¹⁵N in the p1/2–s1/2–d5/2 shell model with a quadrupole force, spin 5/2

¹⁵N is modelled as one proton and two neutrons outside an inert ¹²C core, in the finite basis of the orbits 0p1/2, 1s1/2 and 0d5/2 at ε = 0, 3.1 and 3.9 MeV. They interact only through the force −0.4 MeV·(r₁r₂/b²)² P₂(cos θ₁₂) between distinct nucleons, for oscillator orbitals of length b. Bound E, the lowest of the 21 levels with spin I = 5/2 and either parity.

After allowing for any numerical error, bounds are rounded outwards (lower ones down, upper ones up). Gaps come from the printed numbers.

Diagonal elements of the interaction V, in MeV:
p1/2–p1/2, J = 0, 1: 0, 0
p1/2–s1/2, J = 0, 1: 0, 0 (T = 0) and 0, 0 (T = 1)
p1/2–d5/2, J = 2, 3: 0, 0 (T = 0) and 0, 0 (T = 1)
s1/2–s1/2, J = 0, 1: 0, 0
s1/2–d5/2, J = 2, 3: 0.16, −0.80 (T = 0) and −0.16, 0.80 (T = 1)
d5/2–d5/2, J = 0…5: −1.12, −0.74, −0.11, 0.46, 0.56, −0.40
Between J = 0 pairs in p1/2, s1/2, d5/2, V ≈ [0, 0, 0; 0, 0, −1.39; 0, −1.39, −1.12].

Average over all determinants of protons (p1/2)¹, neutrons (p1/2)². Pair counts times means of the unrounded V, isospin 0 then 1, are 1.5·0 + 1.5·0 for p1/2–p1/2. With Σε = 0, this centroid, taken without regard to spin, is 0.00.

H is the sum over 3 pairs of V + (ε₁ + ε₂)/2, whose lowest eigenvalues, with their (J, T), are at least −0.001 (0⁺, 1), −0.001 (1⁺, 0), 1.545 (0⁺, 1) and 1.549 (0⁻, 0). So E ≥ 3·(−0.001) ≥ −0.01.

Minimizing ⟨H⟩ over two-body density matrices that obey necessary conditions gives a lower bound. Coupled to good angular momentum, the matrix has 30 entries, with ⟨I²⟩ = 35/4 (which fixes the spin only on average) and ⟨T²⟩ ≥ 3/4. D, Q and G require ⟨O†O⟩ ≥ 0 for O = aa, a†a† and a†a, and T1 and T2 require ⟨O†O + OO†⟩ ≥ 0 for a†a†a† and a†a†a, in blocks labelled by the rank, parity and isospin of O. Where a row's optimum clearly violates a block not yet imposed, one is named.
conditions | blocks, largest size | E ≥ | gap | violated eigenvalue | time
D | 16, 3 | 1.39 | 123% | G(0⁺, 1): −0.033 | 20 ms
DQ | 32, 3 | 1.39 | 123% | G(0⁺, 1): −0.033 | 30 ms
DG | 36, 3 | 1.66 | 110% | T2(1/2⁻, 1/2): −0.017 | 40 ms
DQG | 52, 3 | 1.66 | 110% | T2(1/2⁻, 1/2): −0.017 | 50 ms
+T1 | 75, 8 | 1.66 | 110% | T2(1/2⁻, 1/2): −0.017 | 90 ms
+T2 | 102, 24 | 1.69 | 108% | – | 0.2 s
From above, diagonalization in the better parity sector (27 states, 20 ms) gives 3.91. So 1.69 ≤ E ≤ 3.91 MeV, with the lower bound from the +T2 row, whose own certificate isn't printed. Gaps to that upper bound are shares of 2.05 MeV, the depth of V's lowest eigenvalue.

In the trial state, the DQG certificate's squares make up its gap of 2.25 MeV (D 61%, G 32%, T² 7%). Of its 20 G blocks, this matters most. Listed, from unrounded values, are the lowest eigenvalue at the DQ optimum, the MeV lost if the block is dropped, and its squares' value in the trial state.
block | eigenvalue | loss | value
(0⁺, 1) | −0.03 | 0.13 | 0.72

The orbits' occupations (uncertified), and the number of pairs in the fullest J = 0 isotriplet:
optimum | p1/2 | s1/2 | d5/2 | pairs
DQ | 2.60 | <0.001 | 0.40 | 1.50
DQG | 2.55 | <0.001 | 0.45 | 1.05
+T1 | 2.55 | <0.001 | 0.45 | 1.05
+T2 | 2.54 | <0.001 | 0.46 | 1.16
diagonalization | 2.00 | 0 | 1.00 | 0.30

The lowest level of each of these spins, with the same H, has these two lower bounds and upper bound:
I | DQG | +T2 | E ≤
1/2 | −0.01 | −0.01 | 0.01
3/2 | 0.61 | 0.63 | 3.11
5/2 | 1.66 | 1.69 | 3.91
7/2 | 3.14 | 3.17 | 3.91
9/2 | 5.05 | 5.07 | 7.41
11/2 | 7.39 | 7.39 | 7.41
13/2 | 11.93 | 11.93 | 11.95
Above the I = 1/2 level, I = 3/2 lies at 0.62 to 3.12, I = 5/2 lies at 1.68 to 3.92 and I = 7/2 lies at 3.16 to 3.92 MeV, and I = 9/2, 11/2 and 13/2 lie above it too. A mixture of the I = 1/2 and 11/2 trial states has the same ⟨I²⟩ as I = 5/2 and an energy of at most 1.71, so no further positivity condition could lift that spin's bound above that energy.